An exciton in one subband of a thick well in a magnetic field

The attraction v is the mean of 1/√(r² + z²) over a Gaussian separation z with standard deviation w = 0.1. In excitonic units the relative motion in the continuum plane has H = −½∇² + V, with V = −v + 0.0078125r² for equal masses and zero pseudomomentum in a field B = 0.25. Enclose E, the second level with angular momentum m = 2.

Bounds are rounded outwards (lower ones down, upper ones up), and coefficients so as to lower each tangent and raise the parabola. Gaps and percentages come from the printed numbers.

On radial functions, with measure r dr, H = −½(d²/dr² + (1/r)d/dr) + 2/r² + V. Near 0, v ≈ 7.979 ln(0.2119/r), and far out v ≈ 1/r − 0.005/r³. Since V ≥ −1/r, the Coulomb level with one node, n = 7/2, gives E ≥ −1²/(2·3.5²) = −2/49. V is convex in 1/r, so it lies above its tangent at r = 4.7, 0.5176 − 2.622/r. Hence E ≥ 0.5176 − 2.622²/(2·3.5²) ≥ 0.2369. V is concave in r², so it lies below the parabola −0.2499 + 0.01013r² that touches at r = 6. Its frequency is ω = √0.02026, so E ≤ −0.2499 + 5ω ≤ 0.4618.

Some values, each from the unrounded v:
r | r·v | V | tangent | parabola
0.2 | 0.913 | −4.57 | −12.6 | −0.249
0.5 | 0.982 | −1.96 | −4.73 | −0.247
1 | 0.995 | −0.987 | −2.10 | −0.240
3 | 0.999 | −0.263 | −0.356 | −0.159
4 | 1.00 | −0.125 | −0.138 | −0.0878
5 | 1.00 | −0.00465 | −0.00680 | 0.00335
8 | 1.00 | 0.375 | 0.190 | 0.398
10 | 1.00 | 0.681 | 0.255 | 0.763
30 | 1.00 | 7.00 | 0.430 | 8.87

Temple's E ≥ ⟨H⟩ − variance/(ρ − ⟨H⟩) needs a floor ρ under all but two levels of m = 2. The tangent at r = 5.5, with n = 9/2, gives 0.7089 − 3.6²/(2·4.5²) ≥ 0.3889, which is below E. Counting nodes in a staircase below V gives ρ = 0.651.

Lehmann's and Ritz's bounds from r² (1 + αr)exp(−αr), with a geometric sequence of α chosen afresh in each row. The moments (uncertified) are Ritz's, and the variance is that of the mixture with the highest Temple bound. Gaps are relative to the last ⟨v⟩.
functions | first α | ratio | ⟨r⟩ | ⟨v⟩ | variance | lower | upper | gap/⟨v⟩ | seconds, given the α
2 | 0.88 | 1.2 | 5.08 | 0.292 | 0.021 | 0.330 | 0.426 | 0.39 | 0.01
3 | 1 | 1.2 | 5.18 | 0.260 | 0.011 | 0.364 | 0.406 | 0.17 | 0.01
4 | 1 | 1.2 | 5.52 | 0.244 | 0.0040 | 0.386 | 0.403 | 0.069 | 0.01
6 | 0.6 | 1.2 | 5.37 | 0.246 | 0.0017 | 0.3921 | 0.3960 | 0.016 | 0.01
9 | 0.7 | 1.2 | 5.33 | 0.246 | 2.7e-4 | 0.39435 | 0.39480 | 0.0018 | 0.02
13 | 0.5 | 1.2 | 5.33 | 0.246 | 9.8e-6 | 0.394669 | 0.394702 | 1.3e-4 | 0.04
18 | 0.3 | 1.2 | 5.33 | 0.246 | 3.3e-6 | 0.394688 | 0.394699 | 4.5e-5 | 0.05

So 0.394688 ≤ E ≤ 0.394699. Half of the variance comes from r < 2.9 with two functions, and from r < 7.0 with 18. Relative to ⟨v⟩, the earlier lower bounds fall short of the best upper one by 177% (Coulomb) and 64% (tangent).

Varying w:
w | tangent | parabola | lower | upper
0.035 | 0.2368 | 0.4618 | 0.39447 | 0.39451
0.07 | 0.2369 | 0.4618 | 0.39455 | 0.39459
0.1 | 0.2369 | 0.4618 | 0.39468 | 0.39470
0.14 | 0.2371 | 0.4619 | 0.39487 | 0.39491
0.28 | 0.2373 | 0.4619 | 0.39605 | 0.39609